Bounds from closed walks for the Hubbard model on the square lattice at n = 1

Spin-½ electrons move on an infinite two-dimensional lattice. The bond vectors, in the lattice basis, are (1,0), (0,1). Each site has four bonds.

  H = −Σ_bonds t T_ij + Σ_sites U d_i,

with T_ij = Σ_σ (c†_iσ c_jσ + h.c.), n_i = n_i↑ + n_i↓ and d_i = n_i↑ n_i↓. Here t = 1 and U = 1. There is n = 1 electron per site, and e is the ground-state energy per site. What do closed walks prove about e and ⟨d⟩?

Bounds are rounded outwards (lower ones down, upper ones up). Gaps come from the printed bounds, as does the percentage after “at least”, which is rounded down.

The Langer–Mattis bound. The lattice is bipartite, so averaging over particle–hole conjugation makes every ⟨n_iσ⟩ = ½. Then b_iσ = (2n_i,−σ − 1)c_iσ has {b, b†} = 1 and ⟨{c, b†}⟩ = 0, so c and b obey Pauli's principle as two orbitals would. Since d = (c†b + b†c)/4 + n_σ/2, H is quadratic in them apart from U/4 per site, and a level ε of the hopping matrix gives the block [[ε, 0.125], [0.125, 0]] for each spin. Filling the negative levels gives
  e ≥ 0.25 − avg √(ε² + 0.0625),
where avg is the mean over that matrix's spectrum. The Fermi sea in a staggered magnetic field ±Δ has ⟨d_i⟩ = ¼ − m_i², m_i being its staggered shift of ⟨n_i↑⟩. With |U|m² ≥ 2Δm − Δ²/|U|,
  e ≤ 0.25 + Δ² − avg √(ε² + Δ²).

The band is ε = −2 cos k₁ − 2 cos k₂. Let w count the walks of j steps to each site. Then Σw², averaged over the start, is M_2j = avg ε^2j.
  From the origin, by j:
    1: 1 on (−1,0), (0,−1), (0,1), (1,0). Σw² = 4.
    2: 4 on (0,0); 2 on (−1,−1), (−1,1), (1,−1), (1,1); 1 on (−2,0), (0,−2), (0,2), (2,0). Σw² = 36.
    3: 9 on (−1,0), (0,−1), (0,1), (1,0); 3 on (−2,−1), (−2,1), (−1,−2), (−1,2), (1,−2), (1,2), (2,−1), (2,1); 1 on (−3,0), (0,−3), (0,3), (3,0). Σw² = 400.
    4: 36 on (0,0); 24 on 4 sites; 16 on 4 sites; 6 on 4 sites; 4 on 8 sites; 1 on 4 sites. Σw² = 4900.
    5: 100 on 4 sites; 50 on 8 sites; 25 on 4 sites; 10 on 8 sites; 5 on 8 sites; 1 on 4 sites. Σw² = 63504.
    6: 400 on (0,0); 300 on 4 sites; 225 on 4 sites; 120 on 4 sites; 90 on 8 sites; 36 on 4 sites; 20 on 4 sites; 15 on 8 sites; 6 on 8 sites; 1 on 4 sites. Σw² = 853776.
So M_2 = 4, M_4 = 36, M_6 = 400, M_8 = 4900, M_10 = 63504 and M_12 = 853776.

In x = ε², the square root has negative even derivatives and positive odd ones. So Gauss's quadrature overestimates its mean, and Radau's, with an extra node at x = 0, underestimates it.
  One Gauss node, at M_2: e ≥ 0.25 − √(4 + 0.0625) ≥ −1.7656.
  One Radau node, at M_4/M_2 = 9 with weight M_2²/M_4 = 4/9, and Δ = 0.3: 0.25 + 0.09 − (5/9) × 0.3 − (4/9)√(9 + 0.09) gives e ≤ −1.1666.
More nodes are zeros of the orthogonal polynomials P_(j+1) = εP_j − a_j P_(j−1), with a_j = 4, 5, 3.8, 409/95, 30095/7771, ≈4.1692. Numbers marked ≈ are rounded from exact fractions, which the later steps use. An equation with ≈ has rounded coefficients, and the nodes solve the exact one. Each sum is of weight × square root, and its bound is certified from unrounded values.
  Gauss, to M_6: 5x² − 64x + 76 = 0 at 1.32457 and 11.47543; 0.73643 × 1.17774 + 0.26357 × 3.39675 ≈ 1.76260, so e ≥ −1.5126.
  Radau, to M_8, Δ = 0.23: 19x² − 325x + 1025 = 0 at 4.17084 and 12.93443; 0.39903 × 0.23000 + 0.43056 × 2.05517 + 0.17041 × 3.60379 ≈ 1.59077, so e ≤ −1.2878.
  Gauss, to M_10: 409x³ − 8580x² + 42339x − 24076 = 0 at 0.652158, 6.554285 and 13.771552; 0.580627 × 0.845374 + 0.298461 × 2.572311 + 0.120912 × 3.719416 ≈ 1.708304, so e ≥ −1.4584.
  Radau, to M_12, Δ = 0.19: x³ − 25.147x² + 174.83x − 283.78 ≈ 0 at 2.33397, 8.48728 and 14.32596; 0.31625 × 0.19000 + 0.37786 × 1.53950 + 0.21649 × 2.91948 + 0.08940 × 3.78973 ≈ 1.61264, so e ≤ −1.3265.
Walks of 16 steps give −1.4383 ≤ e ≤ −1.3437, and of 24 steps give −1.4242 ≤ e ≤ −1.3582, and of 32 steps give −1.4198 ≤ e ≤ −1.3640, in <0.1 s. By Radau's rule the lower formula is at most −1.4146.

Anderson's bound instead spreads one cell of H − μN over equivalent terms of an operator h on the sites 01 02 10 11 12 21, numbered from 1, and takes its lowest level over all particle numbers. Sites are named by position, so 10 is the site at (1,0). The best weights, at μ = 0.5, round to
  h = −(T_14 + T_45)/2 − (T_34 + T_46)/2 + d_4 − 0.5 n_4.
With 0, 1, 2, … electrons the lowest levels are about 0.00, −1.28, −2.266, −2.266, −2.266, −2.266, −2.266, −2.266, −2.266, −2.266, −2.266, −1.28, 0.00. The proved minimum gives e ≥ −2.2656 + 0.5 = −1.7656.
Below, U varies, and the best bounds' gap is relative to |upper bound|.
U | Langer–Mattis | cluster | upper bound | gap
0.25 | −1.5725 | −1.9385 | −1.5435 | 1.9%
0.5 | −1.5174 | −1.8790 | −1.4832 | 2.3%
1 | −1.4198 | −1.7656 | −1.3640 | 4.1%
2 | −1.2606 | −1.5616 | −1.1380 | 11%
4 | −1.0256 | −1.2324 | −0.7970 | 29%
The cluster is better in no row. At large U the two formulas tend to −8/|U| and −4/|U|.

At U = 1, a Hartree–Fock state in a doubled cell (local spins up to 0.03, hardly any net spin) improves the upper bound to −1.3714, so at least 13% of the gap between the two 32-step bounds lies on the upper side. Thus −1.4198 ≤ e ≤ −1.3714. The lower bound comes from walks of 32 steps, by a separate certificate that is not shown. Since e is concave in U with slope ⟨d⟩, the chord to U = 4 gives ⟨d⟩ ≥ (−1.0256 + 1.3714)/3 ≥ 0.115, and that to U = 0 gives ⟨d⟩ ≤ (−1.3714 + 1.6324)/1 ≤ 0.261, no better than the obvious ¼. The bound −1.6324 at U = 0 is from the same Gauss rule. Uncertified, the 32-step lower bound's slope is 0.181, and the best trial state has 0.249.